The best order of 8 unequal inverse-square repellers on a ring

8 classical particles move on a circle of radius 1: 3 of kind A (charge q = 1), 3 of kind B (charge q = 2), 1 of kind C (charge q = 4) and 1 of kind D (charge q = 9). A pair at chord distance r adds qq′/r². Find the order in the ground state, and enclose its energy E₀.

Bounds, including the cost of other orders, are rounded outwards (lower ones down, upper ones up), and the closest rival's energy down and its slack up. Percentages come from the printed bounds.

Clusters first. Each pair is best off diametrically opposite, which gives AA 3 × 0.25, AB 9 × 0.5, AC 3 × 1, AD 3 × 2.25, BB 3 × 1, BC 3 × 2, BD 3 × 4.5, CD 1 × 9. So E₀ ≥ 46.5. The sum of a triple's three such pair energies has the minimum (certified as below) AAA 1.000 (×1), AAB 1.640 (×9), AAC 2.843 (×3), AAD 5.693 (×3), ABB 2.618 (×9), ABC 4.448 (×9), ABD 8.770 (×9), ACD 14.605 (×3), BBB 4.000 (×1), BBC 6.562 (×3), BBD 12.541 (×3), BCD 19.569 (×3). Each pair lies in 6 triples, and dividing the total by 6 gives E₀ ≥ 57.95. The 70 clusters of 4, divided by 15, give 69.06. The 56 clusters of 5, divided by 20, give 80.30.

In a fixed cyclic order a pair's angle θ stays between 0 and 2π, and with r = 2 sin(θ/2) its energy has a second derivative of at least (1/8)qq′. Under shifts δ with Σqδ = 0, the pairs' Taylor terms ½ × (1/8)qq′(δ − δ′)² add up to (11/8)Σqδ², as Σq = 22. So trial angles with net torques G (per radian) bound their whole order by E ≥ E_trial − Σ (2/11)G²/q. Take ABACBBAD at 0, 36.1, 71.3, 114.6, 166.1, 208.3, 244.6, 302.4 degrees. For each later particle, a row gives the distance, the pair energy and the torque on that particle, each calculated from the angles.
A₁ | 0.62, 5.20806, 15.981 | 1.166, 0.73596, 1.026 | 1.683, 1.41215, 0.907 | 1.985, 0.50743, 0.062 | 1.939, 0.53178, −0.134 | 1.691, 0.34991, −0.221 | 0.964, 9.69466, −17.635
B₂ | 0.605, 5.46881, 17.24 | 1.265, 4.99605, 6.115 | 1.813, 1.21744, 0.568 | 1.995, 1.00465, 0.068 | 1.938, 0.53225, −0.135 | 1.459, 8.45442, −7.925
A₃ | 0.738, 7.3468, 18.509 | 1.472, 0.92278, 0.849 | 1.861, 0.57758, 0.228 | 1.997, 0.25086, 0.015 | 1.804, 2.76419, −1.321
C₄ | 0.869, 10.59644, 21.969 | 1.459, 3.75752, 3.522 | 1.813, 1.21744, 0.568 | 1.995, 9.04183, −0.616
B₅ | 0.72, 7.71619, 19.997 | 1.265, 1.24901, 1.529 | 1.856, 5.22355, 2.095
B₆ | 0.623, 5.15273, 15.718 | 1.464, 8.39946, 7.819
A₇ | 0.967, 9.63342, 17.451
particle | G | slack
A₁ | 0.014 | 3.6×10⁻⁵
B₂ | 0.05 | 0.00023
A₃ | −0.014 | 3.6×10⁻⁵
C₄ | 0.088 | 0.00035
B₅ | −0.173 | 0.0027
B₆ | 0.144 | 0.0019
A₇ | 0.023 | 9.6×10⁻⁵
D₈ | −0.132 | 0.00035
The rows' pair energies sum to 18.43995 + 21.67362 + 11.86221 + 24.61323 + 14.18875 + 13.55219 + 9.63342. The minimum for ABACBBAD is therefore in [113.9576, 113.9634].

trial for ABACBBAD | lower | upper | gap/E₀
equal spacing | −218 | 122 | 298%
equilibrium rounded to 5° | 102 | 115 | 11%
equilibrium rounded to 1° | 112.8 | 114.0 | 1.1%
equilibrium rounded to 0.1° | 113.9576 | 113.9634 | 0.0051%
Measured from the final upper bound, the cluster bounds leave 59%, 49%, 39% and 30%.

The closest rival, AACBBBAD, taken at 0, 29.9, 73.6, 125, 166.9, 208.8, 245, 302.6, has the torques −0.001, 0.029, −0.025, −0.14, 0.168, 0.014, −0.083, 0.038, so it can't go below its energy less its slack, 114.0467 − 0.0059 = 114.0408. Certifying all 70 orders (up to rotation and reflection) at their equilibria, in interval arithmetic, took 0.1 s. The table has the lowest 14 and the highest two.
rank | order | spacings, each to the nearest degree | E, at least
1 | ABACBBAD | 36, 35, 43, 51, 42, 36, 58, 58 | 113.96320
2 | AACBBBAD | 30, 44, 51, 42, 42, 36, 58, 57 | 114.0466
3 | ABBACBAD | 36, 42, 35, 43, 52, 37, 58, 58 | 114.0500
4 | AABCBBAD | 29, 35, 51, 52, 42, 36, 58, 57 | 114.184
5 | ABBBACAD | 36, 42, 41, 35, 43, 46, 59, 58 | 114.260
6 | ABABCBAD | 36, 35, 35, 51, 52, 37, 58, 57 | 114.279
7 | AABBCBAD | 29, 35, 42, 51, 52, 37, 58, 57 | 114.283
8 | ABACABBD | 36, 35, 43, 43, 35, 43, 67, 58 | 114.375
9 | ABBACABD | 36, 42, 35, 43, 44, 36, 67, 58 | 114.380
10 | AACABBBD | 30, 43, 43, 35, 42, 43, 67, 57 | 114.476
11 | ABACBABD | 36, 35, 43, 51, 35, 35, 67, 58 | 114.504
12 | AABBBCAD | 29, 34, 41, 42, 52, 46, 59, 57 | 114.514
13 | ABBABCAD | 36, 41, 34, 34, 51, 46, 59, 58 | 114.535
14 | ABABBCAD | 36, 34, 34, 42, 51, 46, 59, 57 | 114.545
69 | AAABBCDB | 27, 27, 33, 41, 51, 80, 66, 34 | 117.38
70 | AAABBDCB | 27, 27, 33, 42, 66, 80, 51, 34 | 117.50
The first equilibrium's energy is at most 113.96321. So 113.96320 ≤ E₀ ≤ 113.96321, and the ground state is ABACBBAD. Any inequivalent order costs at least 0.083 more, about 0.073% of E₀.